Boundary terms in a cluster bound for the depleted Kondo model on the sawtooth chain at n = 2/3

Spin-½ electrons move on an infinite one-dimensional lattice with sites A and B in each cell. Each site i of kind B also has a localized spin ½, labelled i′. Each cell's bonds, with the far end's cell offset in brackets, are of two types:
  α (base): A–A(1), with t = 1
  β (teeth): A–B, B–A(1), with t = 0.7
Coordination numbers are 4 for A, and 2 for B.

  H = −Σ_bonds t T_ij + Σ_sites J_K S_i·S_i′,

with T_ij = Σ_σ (c†_iσ c_jσ + h.c.), n_i = n_i↑ + n_i↓ and S_i the spin at i. Here J_K = 0 on A; J_K = 2 on B. There are n = 2/3 electrons per site, or 4/3 per cell, and e is the ground-state energy per site.

Take the cluster A0 B0 A1 A2, with sites numbered 1 to 4 in that order. Sites are named by position, so B1 is site B of cell 1. Which equalities between the means of equivalent operators raise its lower bound on e most, starting from equal weights?

Bounds are rounded outwards (lower ones down, upper ones up). Gaps and percentages come from the printed numbers.

Averaging a ground state over the lattice's symmetries keeps its energy and gives equivalent terms equal means. So if a cluster operator h has the same total coefficient, for each type of term, as one cell of H − μ Σ n_i, then 2e − (4/3)μ = ⟨h⟩, which is at least the lowest level λ of h over all sectors of particle number and Sᶻ. Each bound has its own best μ, and a cluster's means refer to a mixture of the lowest states of h with the right density. The cluster has the bonds α 13 34, β 12 23. Equal weights give
  h = −0.5(T_13 + T_34) − 0.7(T_12 + T_23) + 2 S_2·S_2′ − μ[(1/3)(n_1 + n_3 + n_4) + n_2],
and e ≥ −1.5878 at μ ≈ −0.99. The largest sector has 52 states. Some of the means that should agree are (uncertified)
  T_12 0.975, T_23 0.848;
  n_1 0.494, n_3 0.846, n_4 0.576.

Upper bounds come from trial states. Uncorrelated sites, filled at random so as to minimize just the on-site terms, have energy −0.75. A Fermi sea among frozen local spins (a net spin of 0.10 per site) gives e ≤ −1.1861. Matrix-product states of bond dimension 16, 40 and 100 give e ≤ −1.3884, −1.3974 and −1.3986. A gap is the distance from a lower bound to −1.3986, relative to the energy −0.75 + 1.3986 = 0.6486 gained over the uncorrelated sites.

If operators F and G are equivalent in the lattice, a multiple of F − G may be added to h, and the best one forces ⟨F⟩ = ⟨G⟩. We write d_i = n_i↑ n_i↓, X_ij = Σ_σ (c†_iσ c_jσ + h.c.) n_i,−σ, S_ij = ½ c†_i σ c_j + h.c. (σ being the Pauli matrices) and R_kij = c†_k↑ c†_k↓ (c_i↓ c_j↑ + c_j↓ c_i↑) + h.c. For the five types of operator whose means disagree most, among simple ones on up to three orbitals, imposing just the most violated relation gives
  n_3 T_12 − n_1 T_23, with mean 0.406: e ≥ −1.5625;
  n_3 − n_1, with mean 0.352: e ≥ −1.5687;
  n_2 n_3 − n_1 n_2, with mean 0.303: e ≥ −1.5608;
  S_2′·S_23 − S_2′·S_12, with mean 0.255: e ≥ −1.5706;
  X_34 − X_13, with mean 0.212: e ≥ −1.5800.
Each step below makes such trials and keeps the best, reoptimizing all coefficients. An arrow is a translation, and ~ another symmetry.
step | F | G | their sites | ⟨F⟩, ⟨G⟩ before | both after | lower bound | its rise as a share of the starting gap
1 | n_2 n_3 | n_1 n_2 | B0 A1 ~ A0 B0 | 0.493, 0.190 | 0.355 | −1.5608 | 14%
2 | T_13 | T_34 | A0 A1 → A1 A2 | 1.270, 0.886 | 1.084 | −1.5425 | 10%
3 | n_3 T_12 | n_1 T_23 | A1 A0 B0 ~ A0 B0 A1 | 0.438, 0.234 | 0.347 | −1.5318 | 5.7%
4 | X_43 | X_13 | A2 A1 ~ A0 A1 | 0.392, 0.244 | 0.286 | −1.5287 | 1.6%
5 | S_1·S_34 | S_4·S_13 | A0 A1 A2 ~ A2 A0 A1 | −0.078, −0.133 | −0.117 | −1.5260 | 1.4%
6 | n_3 | n_4 | A1 → A2 | 0.653, 0.586 | 0.624 | −1.5251 | 0.5%
7 | X_41 | X_14 | A2 A0 ~ A0 A2 | 0.222, 0.115 | 0.196 | −1.5235 | 0.8%
8 | S_2′·S_23 | S_2′·S_12 | B0 A1 ~ B0 A0 | −0.124, −0.174 | −0.148 | −1.5224 | 0.6%
9 | d_3 | d_1 | A1 → A0 | 0.101, 0.077 | 0.096 | −1.5213 | 0.6%
10 | S_2·S_3 | S_1·S_2 | B0 A1 ~ A0 B0 | −0.070, −0.082 | −0.073 | −1.5211 | 0.1%
11 | n_4 | n_1 | A2 → A0 | 0.620, 0.593 | 0.618 | −1.5206 | 0.3%
12 | R_123 | R_312 | A0 B0 A1 ~ A1 A0 B0 | 0.253, 0.241 | 0.245 | −1.5204 | 0.1%

At step 3 the largest mismatch, 0.226 between T_12 and T_23, would have gained 0.0051, against 0.0107 for the one kept. Steps 1, 3, 4, 5, 7, 8, 9, 10 and 12 bring in operators that h did not contain. Rounded to three decimals, the final certificate, at μ = −0.878, adds to h
  0.111(n_2 n_3 − n_1 n_2) + 0.227(T_13 − T_34) + 0.049(n_3 T_12 − n_1 T_23) + 0.119(X_43 − X_13) + 0.068(S_1·S_34 − S_4·S_13) + 0.198(n_3 − n_4) + 0.059(X_41 − X_14) + 0.141(S_2′·S_23 − S_2′·S_12) + 0.11(d_3 − d_1) + 0.2(S_2·S_3 − S_1·S_2) + 0.123(n_4 − n_1) + 0.083(R_123 − R_312).
With 0, 1, 2, … electrons the lowest levels are about 0.00, −1.40, −1.870, −1.870, −1.870, −1.831, −0.60, 0.76, 3.51. The proved minimum gives e ≥ [−1.8703 − 0.878 × 4/3]/2 ≥ −1.5205. A separate certificate, not shown, has less rounded coefficients, and its own minimum over all particle numbers gives −1.5204.

Optimizing the weights of H's terms imposes 4 relations and gives −1.5266. Whole families (on any orbitals, primed or not), with P_ij = c†_i↑ c†_i↓ c_j↓ c_j↑ + h.c. and Y_ij = Σ_σ (c†_iσ c_jσ + h.c.)(n_i,−σ − n_j,−σ)², add to that:
family | more relations | lower bound | share of that gap closed
+ X_ij | 6 | −1.5222 | 3.4%
+ Y_ij | 2 | −1.5246 | 1.6%
+ d_k S_i·S_j | 5 | −1.5256 | 0.8%
+ n_k S_i·S_j | 5 | −1.5257 | 0.7%
+ P_ij | 2 | −1.5257 | 0.7%
+ n_i d_j | 6 | −1.5258 | 0.6%
+ S_i·S_j | 3 | −1.5258 | 0.6%
+ n_i n_j | 2 | −1.5260 | 0.5%
+ S_k·S_ij | 3 | −1.5264 | 0.2%
+ R_kij | 2 | −1.5265 | 0.1%
+ the families on up to two orbitals together | 25 | −1.5208 | 4.5%
+ the families on up to three orbitals together | 44 | −1.5194 | 5.6%
The first eight families' largest mismatches at the optimized weights are X_41 0.254 against X_14 0.088; Y_34 0.617 against Y_13 0.522; d_3 S_1·S_2′ −0.006 against d_1 S_2′·S_3 −0.012; n_3 S_1·S_2′ −0.008 against n_1 S_2′·S_3 −0.038; P_34 0.138 against P_13 0.094; n_4 d_1 0.046 against n_1 d_4 0.032; S_1·S_2′ 0.029 against S_2′·S_3 −0.003; n_3 n_4 0.274 against n_1 n_3 0.238.
The families d_k T_ij, d_i, d_i d_j and n_k T_ij, with eight relations in all, gain next to nothing alone and have no row. The last row took 0.3 s from a warm start, and the twelve chosen relations reach 99% of its gain over their starting point.

The gap 0.1208 of the best bound splits among the terms of H by the difference of their uncertified means:
term | coefficient per site | mean in the bound | in the best trial state | part of the gap
S_i·S_i′ on B | 1 | −0.389 | −0.475 | −0.086
T_ij on α bonds | −0.5 | 1.029 | 0.839 | 0.095
T_ij on β bonds | −0.7 | 0.880 | 0.720 | 0.112

Result: −1.5194 ≤ e ≤ −1.3986, a gap of 19%. The lower bound comes from adding the families on up to three orbitals together, by a separate certificate that is not shown. The best mean-field energy found, −1.1861, is too high by 0.2125 to 0.3333.